Is there a bond in the 12oσ state of BH⁵⁺?

An electron in ℝ³ has H = −½Δ − 5/r_A − 1/r_B in atomic units, with A and B fixed R apart. In ξ = (r_A+r_B)/R and η = (r_B−r_A)/R, the level that becomes 12o in the united atom, 12oσ, has axial angular momentum m = 0, no node in ξ and 11 nodes in η. With its energy E(R), does W = E + 5/R have a well, or dip under its limit at infinite R?

Bounds are rounded outwards (lower ones down, upper ones up), with the well's depth rounded down and distances after "good to" up. The percentage comes from the printed numbers.

The levels 1sσ, 2pσ, … differ only in η nodes and never cross. At large R the first 11 go to A's n = 1 to 9 and B's n = 1 to 2, so 12oσ ends at −1/8 on A (in a tie B's state is lower, as it feels the larger neighbour), with n = 10 and parabolic numbers n₁ = 0, n₂ = 9. There W ≈ −1/8 + 4/R − 27/R² − 774/R³ (uncertified), which repels at long range through the charges 1 and 4 of the fragments.

With E = −2p²/R², 2r_Ar_B(H−E) is the sum of X = −∂(ξ²−1)∂ + p²(ξ²−1) − 6Rξ on ξ > 1 and Y = −∂(1−η²)∂ + p²(1−η²) − 4Rη on |η| < 1. X's lowest eigenvalue α and Y's twelfth β grow with p and cancel at the level, so 12oσ lies above a trial energy exactly when α + β > 0 there. On Laguerre and Legendre series, X and Y are diagonal plus a sum of squares. Dropping the squares beyond a cut gives exact floors under α and β, and zeroing the coefficients beyond it gives ceilings.
An uncertified scan of the curve suggests three distances, and their energies the trial value W = −0.0775, where p² = 2.5R + 0.03875R²:
R = 50, p² ≈ 221.88: α ≥ −281.3 and β ≥ 281.8, so α + β ≥ 0.5.
R = 55, p² ≈ 254.72: α ≤ −309.3 and β ≤ 308.9, so α + β ≤ −0.4.
R = 60, p² ≈ 289.50: α ≥ −337.4 and β ≥ 338.2, so α + β ≥ 0.8.
So W is under −0.0775 at 55 but above it at 50 and 60, and has a minimum between. Shorter cuts at N Laguerre and L Legendre terms show how many that takes:
N | L | W(50) ≥ | W(55) ≤ | W(60) ≥ | well? | time
2 | 17 | −0.2408 | −0.0590 | −0.3541 | undecided | 30 ms
2 | 19 | −0.1391 | −0.0690 | −0.2571 | undecided | 30 ms
3 | 21 | −0.0966 | −0.0744 | −0.1328 | undecided | 30 ms
3 | 24 | −0.0778 | −0.0774 | −0.0793 | undecided | 30 ms
3 | 27 | −0.0770 | −0.0778 | −0.0772 | yes | 30 ms
4 | 30 | −0.0768 | −0.0778 | −0.0769 | yes | 30 ms

Closer triples narrow it. W(54) is at least 5.8×10⁻⁵ under W(53) and 5.4×10⁻⁵ under W(55). W(54) is at least 1.7×10⁻⁶ under W(53.8) and 2.8×10⁻⁶ under W(54.2). W(53.98) is at least 9.2×10⁻⁹ under W(53.96) and 3.6×10⁻⁸ under W(54). So a minimum lies within 0.02 of 53.98, where W ≤ −0.07793.

Here are more enclosures along 12oσ. The kinetic energy T, and W's slope, which the virial theorem gives as −(W+T)/R from unrounded values, are uncertified.
R | E | W + 1/8 | T | slope
32 | [−0.1626, −0.1625] | [0.1186, 0.1188] | 0.276 | −0.0084
43 | [−0.1816, −0.1815] | [0.0596, 0.0598] | 0.183 | −0.0027
54 | [−0.1706, −0.1705] | [0.0469, 0.0471] | 0.0778 | 2.9×10⁻⁶
63.2 | [−0.1556, −0.1555] | [0.0485, 0.0487] | 0.0763 | 2.9×10⁻⁶
86 | [−0.1423, −0.1422] | [0.0408, 0.0410] | 0.116 | −0.00037
130 | [−0.1348, −0.1347] | [0.0286, 0.0288] | 0.122 | −0.00020

To cover the gaps between these points, note that the product RE falls as R grows, with slope −T. So a floor under E at R keeps W ≥ −0.079 inwards as far as (RE + 5)/(−0.079):
E(63.2) ≥ −0.1556 gives RW ≥ −4.83392, good to 61.2.
E(61.2) ≥ −0.1584 gives RW ≥ −4.69408, good to 59.5.
E(59.5) ≥ −0.1611 gives RW ≥ −4.58545, good to 58.1.
E(58.1) ≥ −0.1634 gives RW ≥ −4.49354, good to 56.9.
E(56.9) ≥ −0.1655 gives RW ≥ −4.41695, good to 55.92.
E(55.92) ≥ −0.1672 gives RW ≥ −4.349824, good to 55.07.
E(55.07) ≥ −0.1687 gives RW ≥ −4.290309, good to 54.31.
E(54.31) ≥ −0.17 gives RW ≥ −4.2327, good to 53.58.
E(53.58) ≥ −0.1713 gives RW ≥ −4.178254, good to 52.89.
E(52.89) ≥ −0.1725 gives RW ≥ −4.123525, good to 52.2.
In all, 18 steps reach 0, the shortest 0.69 long at R = 53.6. W ≥ −0.0782 takes 38 steps (0.9 s). W ≥ −0.07798 takes 98 steps (1.7 s).

So the least W for R ≤ 63.2 is in [−0.07798, −0.07793], a gap of 3.4% of the depth 0.00145 that comes next. Leaving the well outwards costs at least 0.00145 hartree, as W(63.2) ≥ −0.07648. Its bottom is at least 0.047 above −1/8, so this well is only metastable.